Raising a lower bound a few operators at a time: 4 electrons in 4 orbitals of the anion C=[C-]N=O with its H5–C1–C2–N dihedral at 95°, with one electron removed

The anion C₂H₂NO⁻ (SMILES C=[C-]N=O, with its heavy atoms numbered from the left), turned about its C1–C2 bond so that the dihedral H5–C1–C2–N is 95° (from 93°). Bond lengths in Å: C1–C2 1.33; C2–N 1.21. We keep 4 electrons in 4 localized RHF/6-31G* orbitals, and freeze the other 26. Filled in the mean field: 1 = σ(C1–C2), 2 = π(C1–C2). Empty: 3 = π*(C1–C2–N), 4 = σ*(C1–C2).

Let a_p and b_p remove an up and a down electron from orbital p, and E_pq = a_p†a_q + b_p†b_q. Then H = Σ h_pq E_pq + ½ Σ (pq|rs) (E_pq E_rs − δ_qr E_ps) is defined by these rounded integrals, with h_pq = h_qp and (pq|rs) = (qp|rs) = (rs|pq). Any others are set to zero. That can drop small repulsion integrals. With that and the rounding, this H is only a model of the active space. Energies are in millihartree.
h11 = −2402, h22 = −1595, h33 = −1157, h44 = −1090, h12 = −13, h13 = 10, h14 = −34, h23 = −15, h24 = −16, h34 = 28
(11|11) = 752, (11|22) = 511, (11|33) = 508, (11|44) = 689, (22|22) = 467, (22|33) = 428, (22|44) = 507, (33|33) = 506, (33|44) = 509, (44|44) = 692
(12|12) = 66, (13|13) = 31, (14|14) = 141, (23|23) = 104, (24|24) = 31, (34|34) = 40
(11|12) = 5, (11|13) = −8, (11|14) = −17, (11|23) = −20, (11|24) = 12, (11|34) = 20, (22|12) = 8, (22|13) = 5, (22|14) = 30, (22|23) = 38, (22|24) = 3, (22|34) = 6, (33|12) = 13, (33|13) = −13, (33|14) = −48, (33|23) = −49, (33|24) = 9, (33|34) = 15, (44|12) = −7, (44|14) = 5, (44|23) = 3, (44|24) = 5, (44|34) = 7
(12|13) = −16, (12|14) = 11, (12|23) = 11, (12|24) = 9, (12|34) = 45, (13|14) = 11, (13|23) = 12, (13|24) = 22, (13|34) = −19, (14|23) = 92, (14|24) = −15, (14|34) = 4, (23|24) = −10, (23|34) = 3

Here we take one electron away, and keep the same orbitals and geometry.

E₀ is the lowest energy of this finite-basis H for N↑ = 2 up and N↓ = 1 down electrons. Write u_p = a_p†a_p and d_p = b_p†b_p for the occupations. ⟨H⟩ is linear in the moments, the expectation values of normal-ordered products, which make up the reduced density matrices (RDMs). As H is real, we can take the state to be real, so that a product and its adjoint have the same moment. Minimizing ⟨H⟩ over all values of the moments that meet a chosen set of necessary conditions is a semidefinite program, and gives a lower bound (the variational 2-RDM method, or bootstrap).

The N-representability conditions that we impose are:
- Sum rules: ⟨(N↑ − 2)X⟩ = ⟨(N↓ − 1)X⟩ = 0, where X is 1, a_p†a_q or b_p†b_q.
- Products of occupations have the moments of some probability distribution over determinants. Any other moment has the box bounds ±0.5.
- The square O†O has ⟨O†O⟩ ≥ 0 for every real combination O of the operators in a chosen basis, so that their moment matrix ⟨A†B⟩ is positive semidefinite. It has a block for each way of changing N↑ and N↓: a†a (with b†b and 1), a†b, b†a, aa, ba, bb, a†a†, a†b†, b†b†, a, b, a† and b†. Complete blocks give the P (pair), Q (hole pair) and G (particle–hole) conditions.

This H is small enough to diagonalize, so we do that first. To make a trial state, we take the main kets of the exact lowest state, and optimize and round their amplitudes. This trial state, which we don't normalize, gives an upper bound. In its kets, pq creates the singlet pair a_p†b_q† + a_q†b_p†, pp creates a_p†b_p†, and a lone p creates a_p†.
ψ = 500|11 2⟩ + 33|11 3⟩ − 26|44 2⟩ − 16|14 3⟩ − 8|33 2⟩ + 7|34 1⟩ − 6|22 3⟩ − 5|12 4⟩ + 5|14 2⟩ + 5|23 1⟩ − 4|44 1⟩ + 3|22 4⟩ + 3|33 1⟩ − 3|44 3⟩
Its energy is U ≈ −4709.537, and its correlation energy, counted from the determinant of its most occupied natural orbitals, is 15.1. The orbitals hold 1.99, 0.99, 0.01 and 0.01 electrons. By the gap we mean U minus the lower bound, and by a gain or loss a rise or fall of the lower bound. We also solve with complete blocks beforehand, and use that bound and E₀ to judge our progress and decide when to stop.

We start with these operators in the basis:
Complete blocks: a†a†, a†b†, b†b†
The bound is then −5132.

At each step we look for single operators or small groups that would rule out the current minimizer, and shortlist them, mainly by cheap estimates that use ψ. We try each candidate by solving again, and keep the one that raises the bound most per operator. Those that we show or work through are picked afterwards: the winner, and a sample that favours large gains and violations. Choices are made before rounding, and ties or very near ties are broken arbitrarily. Gains, losses and computed bounds follow from the rounded gaps, so a very small gain or loss shows as zero. Moments, matrix entries, weights and other diagnostics are each rounded from unrounded values, so they can disagree in the last digits, or show as zero when small. Numbers are computed in floating point unless they are called proved. Proved bounds are rounded outwards, and the windows between them come from the printed numbers, as do percentages. By the minimizer we mean the optimal moments, taken near their analytic centre if they aren't unique.

In tables, O combines the new operators, and perhaps some already in the basis, so that its square has a negative average at the minimizer.

Steps 1 to 6, showing only what we keep:
step | gap | add | O | ⟨O†O⟩ | in ψ | gain
1 | 422 | u4, b2†b3, b2†b4 | b2†b3 + 0.9 b2†b4 + 0.7 u4 | −2.7 | 0.01 | 64
2 | 358 | b1†b4 | b1†b4 + b2†b3 | −0.58 | 0.006 | 29
3 | 329 | a3†a2 | b2†b3 + 0.4 a3†a2 | −0.11 | 0.16 | 20
4 | 309 | a1†a4, a2†a3, b3†b2 | b3†b2 + 0.8 b1†b4 + 0.6 a2†a3 + 0.5 a1†a4 | −0.90 | 0.013 | 104
5 | 205.1 | d3 | d3 − 0.9 a2†a3 | −0.47 | 0.007 | 35.8
6 | 169.3 | a3†a4, a4†a3, b3†b4 | b3†b4 + 0.7 a3†a4 + 0.7 a4†a3 | −1.4 | 0.01 | 83.4

The dual solution is a certificate: it writes ⟨H⟩ as the bound plus nonnegative terms, such as weighted squares. A term's slack is its value in ψ, so the slacks add up to the gap and show where the bound, or ψ, falls short. In a tight certificate, an operator's square can therefore have a large weight only if the operator nearly annihilates ψ. A certificate's split into squares isn't unique, so squares that we quote in different places can come from different splits. If a square averages to −v at the minimizer, forcing it up to zero should raise the bound by about kv²/2, where k is its stiffness. A new operator often gains more than that, since it allows other squares too. One extra solve gives the stiffness of every square: 1/k = gᵀ(∇²Φ)⁻¹g, where g is the gradient of that average with respect to the independent moments, and Φ = −μ Σ log det is the interior-point solver's barrier, summed over the blocks and scalar inequalities, at the central path's point with μ = gap/200.

Step 7. The gap is 85.9. We try 26 candidates, and show 10.
Slack in each block or other part of the certificate, leaving out any that rounds to zero: determinants 1, a†a 10, a†a† 3, a†b† 65, b†b† 7.
Terms with most slack, taking at most one from each block: the square of a4†b1† + 0.61 a1†b1† + 0.56 a2†b2† + 0.48 a1†b4† + … with weight 108 has 21; the square of b1†b4 + 0.5 a1†a4 + 0.43 b2†b3 + 0.39 b3†b2 + … with weight 317 has 8; the square of b1†b4† + 0.26 b2†b3† + 0.08 b1†b2† + 0.04 b1†b3† + … with weight 89 has 6.
(a) The minimizer has ⟨b1†b4†b3b2⟩ = −0.24 (0.00 in ψ; coefficient 46 in ⟨H⟩, counting every term with this moment), ⟨d2⟩ = 0.06, ⟨d4⟩ = 0.01, ⟨d1d2⟩ = 0 and ⟨d3d4⟩ = 0. For O = b3†b4 + 0.9 b1†b2,
⟨O†O⟩ = [⟨d4⟩ − ⟨d3d4⟩] + 0.81[⟨d2⟩ − ⟨d1d2⟩] + 1.8⟨b1†b4†b3b2⟩ = 0.01 + 0.05 − 0.43 = −0.37, against 0.005 in ψ.
Adding b1†b2 would give the enlarged matrix the lowest eigenvalue −0.31, whose eigenvector's square has stiffness 600, which suggests a gain of 29. It gains 19.8.
(b) The minimizer has ⟨a1†b3†b4a3⟩ = 0.11 (0.00 in ψ; coefficient −38 in ⟨H⟩). For A = b3†b4, B = d3 and C = a3†a1,
⟨A†A⟩ = ⟨d4⟩ − ⟨d3d4⟩ = 0.011
⟨A†B⟩ = ⟨b3†b4⟩ = −0.0038, ⟨B†B⟩ = ⟨d3⟩ = 0.004
⟨A†C⟩ = ⟨a1†b3†b4a3⟩ = 0.107, ⟨B†C⟩ = ⟨d3a1†a3⟩ = 0.038, ⟨C†C⟩ = ⟨u1⟩ − ⟨u1u3⟩ = 0.94
So O = A + 0.8B − 0.1C has ⟨O†O⟩ = −0.011, against 0.015 in ψ.
Adding a3†a1 would give eigenvalue −0.017 and stiffness 7600, so we expect 1.1. It gains 1.9.
Gains from other candidates: u3 → 3.9; a4†a2 → 4.1; b1†b3 → 13.7; d4 → 5.8; b1†a3 and b2†a4 → 6.2; b4a2, b1a3 and b2a4 → 14.9; b1a3 and b2a4 → 4.6; b4b1 and b3b2 → 10.3.
We keep b1†b2, which moves an electron from π(C1–C2) to σ(C1–C2). Since b1†b2 puts an electron into the nearly full σ(C1–C2), it nearly annihilates ψ, and its square averages to only 0.0004 there. The new certificate has b1†b2 in the square of a1†a4 + 0.84 a3†a4 + 0.83 b1†b2 + 0.81 d3 + …, with weight 57, and its cross terms with b1†b2 supply 79 of the coefficient 90 of ⟨a3†b2†b1a4⟩ in ⟨H⟩.

Step 8. The gap is 66.1. We try 25 candidates, and show 7.
The off-diagonal moments that lower the minimizer's energy most, relative to ψ, are ⟨a1†b1†b4a4⟩ = −0.15 (−0.05 in ψ; coefficient 282 in ⟨H⟩), ⟨a2†b4†b2a4⟩ = −0.25 (0.00 in ψ; coefficient 62 in ⟨H⟩), ⟨a1†a2†a4a3⟩ = 0.11 (0.03 in ψ; coefficient −140 in ⟨H⟩) and ⟨a2†b2†b4a4⟩ = −0.16 (0.00 in ψ; coefficient 62 in ⟨H⟩).
The minimizer has ⟨u2b1†b4⟩ = 0.08 (0.01 in ψ; coefficient 60 in ⟨H⟩) and ⟨u2b2†b3⟩ = −0.05 (0.00 in ψ; coefficient 76 in ⟨H⟩). For A = b1†b4, B = b2†b3 and C = u2,
⟨A†A⟩ = ⟨d4⟩ − ⟨d1d4⟩ = 0.008
⟨A†B⟩ = −⟨b1†b3†b4b2⟩ = 0.0041, ⟨B†B⟩ = ⟨d3⟩ − ⟨d2d3⟩ = 0.003
⟨A†C⟩ = ⟨u2b1†b4⟩ = 0.082, ⟨B†C⟩ = ⟨u2b2†b3⟩ = −0.048, ⟨C†C⟩ = ⟨u2⟩ = 0.93
So O = A − B − 0.1C has ⟨O†O⟩ = −0.014, against 0.014 in ψ.
Adding u2 would give eigenvalue −0.012 and stiffness 19000, so we expect 1.4. It gains 2.6.
Other candidates:
add | lowest eigenvector of the enlarged matrix | eigenvalue −v | eigenvector's square in ψ | k | kv²/2 | gain
a2†a4 | 0.7 a2†a4 + 0.6 b2†b4 − 0.4 b2†b3 − 0.2 b3†b2 + … | −0.30 | 0.004 | 300 | 14 | 12.4
a4†a1 | 0.8 b1†b4 + 0.3 b3†b4 + 0.3 a2†a3 + 0.2 a4†a1 + … | −0.030 | 0.020 | 7800 | 3.5 | 11.6
b1†b3 | 0.7 b1†b3 − 0.5 a3†a4 − 0.4 a4†a3 + 0.2 u4 + … | −0.11 | 0.004 | 500 | 3.0 | 4.0
d4 | 0.7 d4 + 0.4 a3†a4 + 0.3 a4†a3 − 0.3 a2†a3 + … | −0.16 | 0.014 | 30 | 0.4 | 4.5
a2†b2, a4†b4 | 0.7 a4†b4 − 0.7 a2†b2 | −0.24 | 0.001 | 680 | 20 | 9.6
b4a2, b2a4 | 0.7 b4a2 + 0.7 b2a4 | −0.24 | 0.001 | 670 | 19 | 9.6
We keep a2†a4, which moves an electron from σ*(C1–C2) to π(C1–C2). Since a2†a4 takes an electron from the nearly empty σ*(C1–C2), it nearly annihilates ψ, and its square averages to only 0.0014 there. The new certificate has a2†a4 in the square of b2†b4 + 0.97 a2†a4 − 0.82 b1†b2 − 0.73 a1†a4 + …, with weight 30, and its cross terms with a2†a4 supply 59 of the coefficient 62 of ⟨a2†b4†b2a4⟩ in ⟨H⟩.

Step 9. The gap is 53.7. We try 26 candidates, and show 11.
Slack by part: determinants 2, a†a 9, a†a† 2, a†b† 41.
Terms with most slack: the square of a1†b1† + 0.25 a2†b2† + 0.22 a4†b4† − 0.13 a1†b4† + … with weight 598 has 17; the square of b1†b4 + 0.57 a1†a4 + 0.38 b3†b2 + 0.36 b2†b3 + … with weight 334 has 7.
(a) The minimizer has ⟨a1†b4†b3a3⟩ = 0.09 (0.00 in ψ; coefficient −38 in ⟨H⟩), ⟨u3⟩ = 0.04, ⟨d4⟩ = 0.01, ⟨u1u3⟩ = 0.02 and ⟨d3d4⟩ = 0. For O = b3†b4 − 0.9 a1†a3,
⟨O†O⟩ = [⟨d4⟩ − ⟨d3d4⟩] + 0.81[⟨u3⟩ − ⟨u1u3⟩] − 1.8⟨a1†b4†b3a3⟩ = 0.010 + 0.016 − 0.162 = −0.136, against 0.006 in ψ.
Adding a1†a3 would give eigenvalue −0.13 and stiffness 1100, so we expect 9.3. It gains 7.1.
(b) The minimizer has ⟨d4a3†a4⟩ = −0.35 (0.00 in ψ; coefficient 14 in ⟨H⟩), ⟨u4⟩ = 0.02 and ⟨u3u4⟩ = 0.01. For O = a3†a4 + d4,
⟨O†O⟩ = [⟨u4⟩ − ⟨u3u4⟩] + ⟨d4⟩ + 2⟨d4a3†a4⟩ = 0.01 + 0.01 − 0.70 = −0.68, against 0.008 in ψ.
Adding d4 would give eigenvalue −0.50 and stiffness 14, so we expect 1.8. It gains 3.6.
(c) The minimizer has ⟨a1†b3†b4a3⟩ = 0.12 (0.00 in ψ; coefficient −38 in ⟨H⟩), ⟨d3⟩ = 0.00, ⟨u1d4⟩ = 0 and ⟨u3d3⟩ = 0.00. For O = a1†b4 + a3†b3,
⟨O†O⟩ = [⟨d4⟩ − ⟨u1d4⟩] + [⟨d3⟩ − ⟨u3d3⟩] − 2⟨a1†b3†b4a3⟩ = 0.01 + 0.00 − 0.24 = −0.23, against 0.003 in ψ.
Adding a1†b4 and a3†b3 would give eigenvalue −0.12 and stiffness 530, so we expect 3.8. They gain 2.5.
Gains from other candidates: a4†a1 → 14.2; b1†b3 → 5.7; b2†b1 → 0.3; d2 → 4.3; a3†b4 and a4†b4 → 0.9; b2†a3 and b2†a4 → 0.8; b3a1 and b4a3 → 2.5; b3a3 and b1a4 → 2.8.
We keep a4†a1, which moves an electron from σ(C1–C2) to σ*(C1–C2). To see why b1†b4 and a4†a1 go together, note that b1†b4|44 2⟩ = a4†a1|11 2⟩. These kets have amplitudes −26 and 500 in ψ, so they cancel in b1†b4 + 0.052 a4†a1. Its square averages to 0.0023 in ψ, against 0.0050 for b1†b4 alone. The new certificate has a4†a1 in the square of b1†b4 + 0.23 a2†a3 + 0.18 b3†b2 + 0.11 a4†a1 + …, with weight 717, and its cross terms with a4†a1 supply 154 of the coefficient 282 of ⟨a1†b1†b4a4⟩ in ⟨H⟩.

Step 10. The gap is 39.5. We try 25 candidates, and show 10.
Slack by part: determinants 0.5, a†a 6.9, a†a† 1.9, a†b† 30.2.
Off the diagonal, the energy is lowered most by ⟨a1†b1†b4a4⟩ = −0.086 (−0.052 in ψ; coefficient 282 in ⟨H⟩), ⟨a2†b2†b4a4⟩ = −0.14 (0.00 in ψ; coefficient 62 in ⟨H⟩), ⟨a1†a2†a4a3⟩ = 0.09 (0.03 in ψ; coefficient −140 in ⟨H⟩) and ⟨d2a2†a3⟩ = −0.08 (0.00 in ψ; coefficient 76 in ⟨H⟩).
The minimizer has ⟨a3†b3†b1a4⟩ = 0.10 (0.00 in ψ; coefficient −38 in ⟨H⟩), ⟨u4⟩ = 0.01, ⟨d3⟩ = 0.00, ⟨u3u4⟩ = 0.01 and ⟨d1d3⟩ = 0. For O = a3†a4 − b1†b3,
⟨O†O⟩ = [⟨u4⟩ − ⟨u3u4⟩] + [⟨d3⟩ − ⟨d1d3⟩] − 2⟨a3†b3†b1a4⟩ = 0.00 + 0.00 − 0.20 = −0.20, against 0.005 in ψ.
Adding b1†b3 would give eigenvalue −0.15 and stiffness 490, so we expect 5.5. It gains 6.9.
Other candidates:
add | eigenvector | −v | in ψ | k | kv²/2 | gain
a1†a3 | 0.7 a1†a3 + 0.4 b2†b4 − 0.4 b3†b4 + 0.3 b2†b3 + … | −0.084 | 0.0026 | 940 | 3.3 | 3.8
u2 | 0.9 b1†b4 − 0.3 b2†b3 + 0.3 a1†a4 − 0.09 u2 + … | −0.0079 | 0.0074 | 24000 | 0.7 | 1.6
a3†a1 | 0.7 b3†b4 + 0.4 a2†a4 − 0.4 b2†b4 − 0.2 a3†a1 + … | −0.021 | 0.024 | 5200 | 1.1 | 1.4
a4†a2 | 0.7 b3†b4 − 0.5 b2†b4 + 0.3 b1†b4 − 0.2 a4†a2 + … | −0.058 | 0.053 | 760 | 1.3 | 3.2
d2 | 0.7 d2 − 0.5 a3†a4 − 0.5 a4†a3 + 0.2 a2†a3 + … | −0.32 | 0.006 | 15 | 0.8 | 3.4
d4 | 0.7 d4 + 0.5 a3†a4 + 0.5 a4†a3 − 0.2 a2†a3 + … | −0.32 | 0.008 | 14 | 0.7 | 3.2
a2†b4, a4†b2 | 0.7 a2†b4 − 0.7 a4†b2 | −0.13 | 0.001 | 460 | 3.9 | 3.2
b1†a4, b3†a3 | 0.7 b1†a4 + 0.7 b3†a3 | −0.086 | 0.0060 | 670 | 2.5 | 1.7
b2a2, b4a4 | 0.7 b4a4 + 0.7 b2a2 | −0.13 | 0.002 | 460 | 3.9 | 3.2
We keep b1†b3, which moves an electron from π*(C1–C2–N) to σ(C1–C2).

Step 11. The gap is 32.6. We try 24 candidates, and show 7.
The minimizer has ⟨d2a3†a4⟩ = 0.18 (0.00 in ψ; coefficient 12 in ⟨H⟩), ⟨u4⟩ = 0.01, ⟨d2⟩ = 0.01 and ⟨u3u4⟩ = 0.01. For O = a3†a4 − d2,
⟨O†O⟩ = [⟨u4⟩ − ⟨u3u4⟩] + ⟨d2⟩ − 2⟨d2a3†a4⟩ = 0.00 + 0.01 − 0.36 = −0.35, against 0.004 in ψ.
Adding d2 would give eigenvalue −0.26 and stiffness 13, so we expect 0.4. It gains 2.4.
Other candidates:
add | eigenvector | −v | in ψ | k | kv²/2 | gain
a1†a3 | 0.7 a1†a3 − 0.4 b3†b4 + 0.4 b2†b4 + 0.3 b2†b3 + … | −0.10 | 0.002 | 890 | 4.5 | 5.3
d4 | 0.7 d4 + 0.5 a3†a4 + 0.5 a4†a3 − 0.2 a2†a3 + … | −0.26 | 0.007 | 13 | 0.4 | 1.7
a1†b4, a3†b2 | 0.7 a3†b2 − 0.7 a1†b4 | −0.063 | 0.0013 | 830 | 1.6 | 1.4
a1†b4, a3†b3 | 0.7 a3†b3 + 0.7 a1†b4 | −0.092 | 0.0015 | 680 | 2.9 | 1.8
b2†a3, b2†a4 | 0.7 b2†a4 + 0.7 b2†a3 | −0.17 | 0.006 | 24 | 0.3 | 0.2
b3a1, b4a3 | 0.7 b3a1 − 0.7 b4a3 | −0.089 | 0.0013 | 680 | 2.7 | 1.8
We keep a1†a3, which moves an electron from π*(C1–C2–N) to σ(C1–C2).

Step 12. The gap is 27.33. We try 23 candidates, and show 8.
Terms with most slack: the square of a1†b1† + 0.93 a2†b2† + 0.56 a4†b1† − 0.46 a2†b1† + … with weight 142 has 7; the square of b1†b4 + 0.42 a1†a4 + 0.28 b3†b2 + 0.25 b2†b3 + … with weight 652 has 5.
(a) The minimizer has ⟨a2†b2†b4a4⟩ = −0.14 (0.00 in ψ; coefficient 62 in ⟨H⟩), ⟨u4⟩ = 0.01, ⟨d2⟩ = 0.01, ⟨u2u4⟩ = 0.00 and ⟨d2d4⟩ = 0. For O = a2†a4 + b4†b2,
⟨O†O⟩ = [⟨u4⟩ − ⟨u2u4⟩] + [⟨d2⟩ − ⟨d2d4⟩] + 2⟨a2†b2†b4a4⟩ = 0.01 + 0.01 − 0.28 = −0.26, against 0.002 in ψ.
Adding b4†b2 would give eigenvalue −0.15 and stiffness 430, so we expect 4.8. It gains 4.96.
(b) The minimizer has ⟨d4a3†a4⟩ = −0.16 (0.00 in ψ; coefficient 14 in ⟨H⟩), ⟨d4⟩ = 0.01 and ⟨u3u4⟩ = 0.01. For O = a3†a4 + d4,
⟨O†O⟩ = [⟨u4⟩ − ⟨u3u4⟩] + ⟨d4⟩ + 2⟨d4a3†a4⟩ = 0.00 + 0.01 − 0.32 = −0.31, against 0.008 in ψ.
Adding d4 would give eigenvalue −0.23 and stiffness 11, so we expect 0.29. It gains 2.66.
(c) The minimizer has ⟨u2d4⟩ = 0.00 and ⟨u4d2⟩ = 0.00. For O = a2†b4 − a4†b2,
⟨O†O⟩ = [⟨d4⟩ − ⟨u2d4⟩] + [⟨d2⟩ − ⟨u4d2⟩] + 2⟨a2†b2†b4a4⟩ = 0.01 + 0.01 − 0.28 = −0.26, against 0.003 in ψ.
Adding a2†b4 and a4†b2 would give eigenvalue −0.13 and stiffness 380, so we expect 3.2. They gain 2.59.
Gains from other candidates: a1†a2 → 0.65; d2 → 3.25; b3†b1 → 0.82; a1†b4 and a3†b2 → 1.69; b2a2 and b4a4 → 2.62.
We keep b4†b2, which moves an electron from π(C1–C2) to σ*(C1–C2). The new certificate has b4†b2 in the square of b1†b4 − 0.75 b1†b3 − 0.41 b4†b2 − 0.22 a2†a4 + …, with weight 184, and its cross terms with b4†b2 supply 33 of the coefficient 62 of ⟨a2†b2†b4a4⟩ in ⟨H⟩.

Step 13. The gap is 22.37. We try 22 candidates, and show 13.
Slack by part: determinants 0.7, a†a 5.9, a†a† 1.4, a†b† 14.4.
(a) The minimizer has ⟨d4a3†a4⟩ = −0.10 (0.00 in ψ; coefficient 14 in ⟨H⟩), ⟨u4⟩ = 0.01, ⟨d4⟩ = 0.01 and ⟨u3u4⟩ = 0.01. For O = a3†a4 + d4,
⟨O†O⟩ = [⟨u4⟩ − ⟨u3u4⟩] + ⟨d4⟩ + 2⟨d4a3†a4⟩ = 0.000 + 0.010 − 0.200 = −0.190, against 0.008 in ψ.
Adding d4 would give eigenvalue −0.17 and stiffness 9.4, so we expect 0.14. It gains 4.49.
(b) The minimizer has ⟨d2a3†a4⟩ = 0.10 (0.00 in ψ; coefficient 12 in ⟨H⟩) and ⟨d2⟩ = 0.01. For O = a3†a4 − d2,
⟨O†O⟩ = [⟨u4⟩ − ⟨u3u4⟩] + ⟨d2⟩ − 2⟨d2a3†a4⟩ = 0.000 + 0.010 − 0.200 = −0.190, against 0.004 in ψ.
Adding d2 would give eigenvalue −0.18 and stiffness 11, so we expect 0.18. It gains 5.41.
Gains from other candidates: the constant → 1.81; u1 → 1.60; a3†a1 → 1.48; a4†a2 → 1.74; b3†b1 → 0.80; b4†b3 → 2.33; a1†b2 and a4†b2 → 1.86; a2†b2 and a3†b2 → 2.44; a2†b4, a3†b4 and a4†b3 → 2.29; b2a2 and b2a3 → 2.50; b2a2, b2a3 and b2a4 → 2.96.
We keep d2, which counts the down electrons in π(C1–C2).

Step 14. The gap is 16.96. We try 21 candidates.
Terms with most slack: the square of a3†b1† − 0.84 a1†b3† + 0.36 a1†b1† − 0.16 a2†b4† + … with weight 197 has 4.1; the square of b1†b4 + 0.34 b3†b2 + 0.33 a1†a4 + 0.29 b2†b3 + … with weight 632 has 3.3; the square of a1†a2† + 0.96 a1†a3† − 0.44 a2†a4† + 0.28 a2†a3† + … with weight 158 has 2.0.
Off the diagonal, the energy is lowered most by ⟨a1†b1†b4a4⟩ = −0.080 (−0.052 in ψ; coefficient 282 in ⟨H⟩), ⟨a1†a2†a4a3⟩ = 0.08 (0.03 in ψ; coefficient −140 in ⟨H⟩) and ⟨b1†b4⟩ = 0.07 (0.01 in ψ; coefficient −68 in ⟨H⟩).
As a check, we then solve for each operator not yet in block a†a, with these gains: the constant → 3.53; u1 → 3.41; a1†a2 → 0.93; a2†a1 → 0.86; u2 → 2.90; a3†a1 → 1.46; u3 → 0.98; a4†a2 → 1.25; d1 → 3.48; b2†b1 → 0.33; b3†b1 → 0.96; b4†b1 → 2.32; b4†b3 → 2.35; d4 → 0.82.
The best of these is also the best of our candidates. We keep the constant.

Step 15. The gap is 13.43. We try 20 candidates, and show 9.
add | eigenvector | −v | in ψ | k | kv²/2 | gain
a1†a2 | 0.7 a1†a2 + 0.4 b3†b4 + 0.3 a4†a3 − 0.2 b4†b2 + … | −0.0070 | 0.0018 | 14000 | 0.34 | 0.85
a2†a1 | 0.5 a2†a1 − 0.5 b1†b3 + 0.4 b3†b4 + 0.4 a3†a4 + … | −0.0051 | 0.0017 | 20000 | 0.26 | 0.60
u2 | 0.5 b2†b3 + 0.4 u2 + 0.4 b3†b2 − 0.4 + … | −0.010 | 0.0011 | 12000 | 0.60 | 1.41
a3†a1 | 0.6 b3†b4 + 0.5 a2†a4 − 0.4 b1†b3 − 0.1 a3†a1 + … | −0.012 | 0.010 | 18000 | 1.3 | 1.74
u3 | 0.6 u3 − 0.5 b2†b3 − 0.4 b3†b2 − 0.2 u4 + … | −0.017 | 0.0020 | 4200 | 0.61 | 1.36
b3†b1 | 0.7 a2†a4 + 0.4 a1†a3 + 0.4 b2†b4 + 0.08 b3†b1 + … | −0.0053 | 0.0048 | 30000 | 0.42 | 0.53
b4†b3 | 0.7 b4†b3 − 0.7 a1†a3 + 0.08 a2†a3 + 0.04 a3†a4 + … | −0.083 | 0.0011 | 2300 | 7.9 | 3.30
a1†b4, a3†b3 | 0.7 a3†b3 + 0.7 a1†b4 | −0.084 | 0.0016 | 2500 | 8.8 | 2.84
b3a1, b4a3 | 0.7 b3a1 − 0.7 b4a3 | −0.082 | 0.0013 | 2400 | 8.1 | 2.81
We keep b4†b3, which moves an electron from π*(C1–C2–N) to σ*(C1–C2). The new certificate has b4†b3 in the square of b4†b3 + 0.64 b1†b2 + 0.35 b1†b4 + 0.33 a3†a4 + …, with weight 75, and its cross terms with b4†b3 supply 50 of the coefficient 80 of ⟨a3†b3†b4a4⟩ in ⟨H⟩.

Step 16. The gap is 10.13. We try 19 candidates, and show 7.
(a) The minimizer has ⟨a2†b1†b3a4⟩ = −0.07 (−0.01 in ψ; coefficient 44 in ⟨H⟩) and ⟨a1†a2†a4a3⟩ = 0.07 (0.03 in ψ; coefficient −140 in ⟨H⟩). For A = b1†b3, B = a1†a3 and C = a4†a2,
⟨A†A⟩ = ⟨d3⟩ − ⟨d1d3⟩ = 0.001
⟨A†B⟩ = ⟨a1†b3†b1a3⟩ = −0.001, ⟨B†B⟩ = ⟨u3⟩ − ⟨u1u3⟩ = 0.006
⟨A†C⟩ = ⟨a2†b1†b3a4⟩ = −0.074, ⟨B†C⟩ = ⟨a1†a2†a4a3⟩ = 0.07, ⟨C†C⟩ = ⟨u2⟩ − ⟨u2u4⟩ = 0.98
So O = A − 0.5B + 0.1C has ⟨O†O⟩ = −0.0085, against 0.0053 in ψ.
Adding a4†a2 would give eigenvalue −0.013 and stiffness 19000, so we expect 1.6. It gains 1.91.
(b) The minimizer has ⟨a1†a2†a4a3⟩ = 0.07 (0.03 in ψ; coefficient −140 in ⟨H⟩) and ⟨a1†b1†b4a4⟩ = −0.070 (−0.052 in ψ; coefficient 282 in ⟨H⟩). For A = a1†a4, B = a3†a2, C = b4†b1 and D = 1,
⟨A†A⟩ = ⟨u4⟩ − ⟨u1u4⟩ = 0.0072
⟨A†B⟩ = −⟨a1†a2†a4a3⟩ = −0.071, ⟨B†B⟩ = ⟨u2⟩ − ⟨u2u3⟩ = 0.98
⟨A†C⟩ = ⟨a1†b1†b4a4⟩ = −0.070, ⟨B†C⟩ = ⟨a2†b4†b1a3⟩ = 0.00, ⟨C†C⟩ = ⟨d1⟩ − ⟨d1d4⟩ = 0.99
⟨A†D⟩ = ⟨a1†a4⟩ = 0.033, ⟨B†D⟩ = ⟨a2†a3⟩ = 0.05, ⟨C†D⟩ = ⟨b1†b4⟩ = 0.01, ⟨D†D⟩ = 1
So O = A + 0.1B + 0.07C − 0.04D has ⟨O†O⟩ = −0.0036, against 0.0050 in ψ.
Adding b4†b1 would give eigenvalue −0.0073 and stiffness 52000, so we expect 1.4. It gains 2.67.
Gains from other candidates: u3 → 1.16; d1 → 0.05; a3†b2 and a3†b3 → 0.92; b2a2 and b3a2 → 1.05; b4b1, b3b2 and b4b2 → 0.23.
We keep b4†b1, which moves an electron from σ(C1–C2) to σ*(C1–C2). Note that a1†a4|44 2⟩ = b4†b1|11 2⟩. These kets have amplitudes −26 and 500 in ψ, so they cancel in a1†a4 + 0.052 b4†b1. Its square averages to 0.0015 in ψ, against 0.0042 for a1†a4 alone.

Step 17. The gap is 7.46. We try 17 candidates, and show 7.
Terms with most slack: the square of a1†b1† + 0.66 a2†b1† + 0.19 a2†b4† + 0.16 a1†b2† + … with weight 323 has 1.5; the square of a1†a4 + 0.86 b1†b4 + 0.32 a2†a3 + 0.29 a3†a4 + … with weight 384 has 1.1; the square of a2†a3† + 0.94 a1†a3† + 0.64 a1†a2† − 0.16 a2†a4† + … with weight 150 has 0.42.
Off the diagonal, the energy is lowered most by ⟨a1†a2†a4a3⟩ = 0.057 (0.032 in ψ; coefficient −140 in ⟨H⟩), ⟨a2†b1†b3a4⟩ = −0.07 (−0.01 in ψ; coefficient 44 in ⟨H⟩), ⟨a1†b1†b4a4⟩ = −0.060 (−0.052 in ψ; coefficient 282 in ⟨H⟩) and ⟨a1†b1†b3a3⟩ = −0.05 (−0.02 in ψ; coefficient 62 in ⟨H⟩).
add | eigenvector | −v | in ψ | k | kv²/2 | gain
u1 | 0.5 b2†b3 + 0.4 u1 + 0.4 b3†b2 − 0.5 + … | −0.0044 | 0.00078 | 63000 | 0.61 | 0.52
a1†a2 | 0.7 a1†a2 + 0.4 b4†b3 + 0.3 b3†b4 − 0.3 b1†b3 + … | −0.011 | 0.0013 | 13000 | 0.79 | 1.20
u2 | 0.5 b2†b3 + 0.4 u2 + 0.4 b3†b2 − 0.4 + … | −0.010 | 0.0010 | 13000 | 0.65 | 1.59
u3 | 0.6 u3 − 0.5 b2†b3 − 0.4 b3†b2 − 0.2 u4 + … | −0.019 | 0.0020 | 5500 | 1.0 | 1.42
a4†a2 | 0.7 b1†b3 − 0.4 a1†a3 − 0.4 a4†a3 + 0.1 a4†a2 + … | −0.010 | 0.0039 | 22000 | 1.1 | 1.61
a3†b2, a3†b3 | 0.7 a3†b2 + 0.7 a3†b3 | −0.017 | 0.0004 | 7300 | 1.1 | 1.06
b2a3, b3a3 | 0.8 b3a3 − 0.7 b2a3 | −0.014 | 0.0004 | 8200 | 0.80 | 0.92
We keep a4†a2, which moves an electron from π(C1–C2) to σ*(C1–C2).

Step 18. The gap is 5.85. We try 16 candidates, and show 9.
add | eigenvector | −v | in ψ | k | kv²/2 | gain
a1†a2 | 0.7 a1†a2 + 0.4 b4†b3 − 0.3 b1†b3 + 0.3 b1†b2 + … | −0.010 | 0.0011 | 14000 | 0.70 | 1.01
a2†a1 | 0.5 a2†a1 − 0.4 b1†b3 + 0.4 a3†a4 + 0.3 b4†b3 + … | −0.0063 | 0.0016 | 28000 | 0.56 | 1.11
u2 | 0.5 b2†b3 + 0.4 u2 + 0.4 b3†b2 − 0.4 + … | −0.0089 | 0.00091 | 13000 | 0.51 | 1.30
a3†a1 | 0.7 b1†b3 − 0.5 a2†a4 − 0.4 b1†b2 + 0.08 a3†a1 + … | −0.0061 | 0.0025 | 53000 | 1.0 | 1.24
u3 | 0.6 u3 − 0.5 b2†b3 − 0.5 b3†b2 − 0.2 b1†b4 + … | −0.018 | 0.0020 | 5800 | 0.94 | 1.17
a1†b1, a4†b4 | 0.9 a1†b1 + 0.5 a4†b4 | −0.0017 | 0.00018 | 450000 | 0.65 | 0.72
a3†b2, a3†b3 | 0.7 a3†b2 + 0.7 a3†b3 | −0.015 | 0.0003 | 7900 | 0.89 | 0.97
b1a1, b2a3, b3a3 | 0.8 b3a3 − 0.6 b2a3 + 0.06 b1a1 | −0.017 | 0.0015 | 8000 | 1.2 | 1.33
b2a3, b3a3 | 0.7 b3a3 − 0.7 b2a3 | −0.013 | 0.0004 | 8700 | 0.74 | 0.87
We keep u2, which counts the up electrons in π(C1–C2). Note that u2|11 2⟩ = |11 2⟩. So this ket of ψ is annihilated by u2 − 1. Its square averages to 0.008 in ψ, against 1.0 for u2 alone. The new certificate has u2 in the square of a1†a4 + 0.73 a2†a3 + 0.6 b1†b4 + 0.46 u2 − 0.54 + …, with weight 190.

Steps 19 to 22, showing only what we keep:
step | gap | add | O | ⟨O†O⟩ | in ψ | gain
19 | 4.55 | a3†a1 | b1†b3 − 0.8 a2†a4 − 0.7 b1†b2 + 0.1 a3†a1 | −0.0091 | 0.0029 | 1.24
20 | 3.31 | a1†a2 | a1†a2 + 0.7 b4†b3 + 0.6 a4†a3 + 0.5 b3†b4 | −0.0045 | 0.0023 | 0.69
21 | 2.615 | b3†b1 | a1†a3 − 0.04 a4†a2 + 0.03 b3†b1 | −0.00073 | 0.00044 | 0.511
22 | 2.104 | b2†b1 | a1†a3 + 0.2 b4†b2 − 0.04 a4†a2 − 0.03 b2†b1 + 0.02 b3†b1 | −0.00056 | 0.00043 | 0.323

With 28 operators added, the bound is −4711.318 and the gap is 1.781. We stop here to keep the program small.

To judge what completing one block would gain, we can add up kv²/2 over the negative eigenvectors that it would have at the last minimizer:
block | lowest eigenvalue | Σ kv²/2 | gain
a†a | −0.0055 | 0.65 | 0.495
a†b | −0.0045 | 1.3 | 1.384
b†a | −0.0016 | 0.067 | 0.056
aa | 0 | 0 | 0.000
ba | −0.0060 | 1.6 | 1.467
bb | −0.0011 | 0.38 | 0.122
Completing every block, which gives all of P, Q and G, would leave a gap of 0.118. Adding the T1 and T2 conditions as well, ⟨O†O + OO†⟩ ≥ 0 for every cubic O, would leave 0.063.

To see which of the first 18 choices still matter, we take each out of the final basis in turn:
operators | gain when added | loss if removed now
u4, b2†b3, b2†b4 | 64 | 96.0
b1†b4 | 29 | 16.43
a3†a2 | 20 | 7.29
a1†a4, a2†a3, b3†b2 | 104 | 92.5
d3 | 35.8 | 18.96
a3†a4, a4†a3, b3†b4 | 83.4 | 110.7
b1†b2 | 19.8 | 6.62
a2†a4 | 12.4 | 3.98
a4†a1 | 14.2 | 5.65
b1†b3 | 6.9 | 2.56
a1†a3 | 5.3 | 4.50
b4†b2 | 4.96 | 4.68
d2 | 5.41 | 6.36
1 | 3.53 | 1.60
b4†b3 | 3.30 | 1.80
b4†b1 | 2.67 | 3.78
a4†a2 | 1.61 | 1.005
u2 | 1.30 | 1.187

The sum-of-squares certificate for the conditions that we chose, rounded to rational numbers and verified in exact arithmetic, proves E₀ ≥ −4711.318. These are some of its main squares:
weight | operator | slack
1181 | b1†b4 + 0.15 a1†a4 + 0.08 a2†a3 + 0.07 b3†b2 + … | 0.11
778 | a1†a4 + 0.35 a2†a3 + 0.12 a1†a3 + 0.09 b2†b3 + … | 0.08
719 | b1†b3 + 0.06 d2 + 0.04 b3†b2 + 0.04 a2†a4 + … | 0.13
316 | a1†a3 − 0.18 a1†a2 + 0.14 a2†a4 − 0.14 a2†a3 + … | 0.10
218 | a1†b1† + 0.29 a2†b2† + 0.14 a1†b4† − 0.09 a4†b1† + … | 0.14
174 | a1†a2 + 0.88 a4†a3 + 0.2 b4†b3 + 0.19 b3†b4 + … | 0.18

With the trial state, we have proved −4711.318 ≤ E₀ ≤ −4709.537, a window of 1.781, or 12% of ψ's correlation energy. Our earlier diagonalization gave E₀ ≈ −4709.600, so the lower bound is off by 1.718 and the upper by 0.063.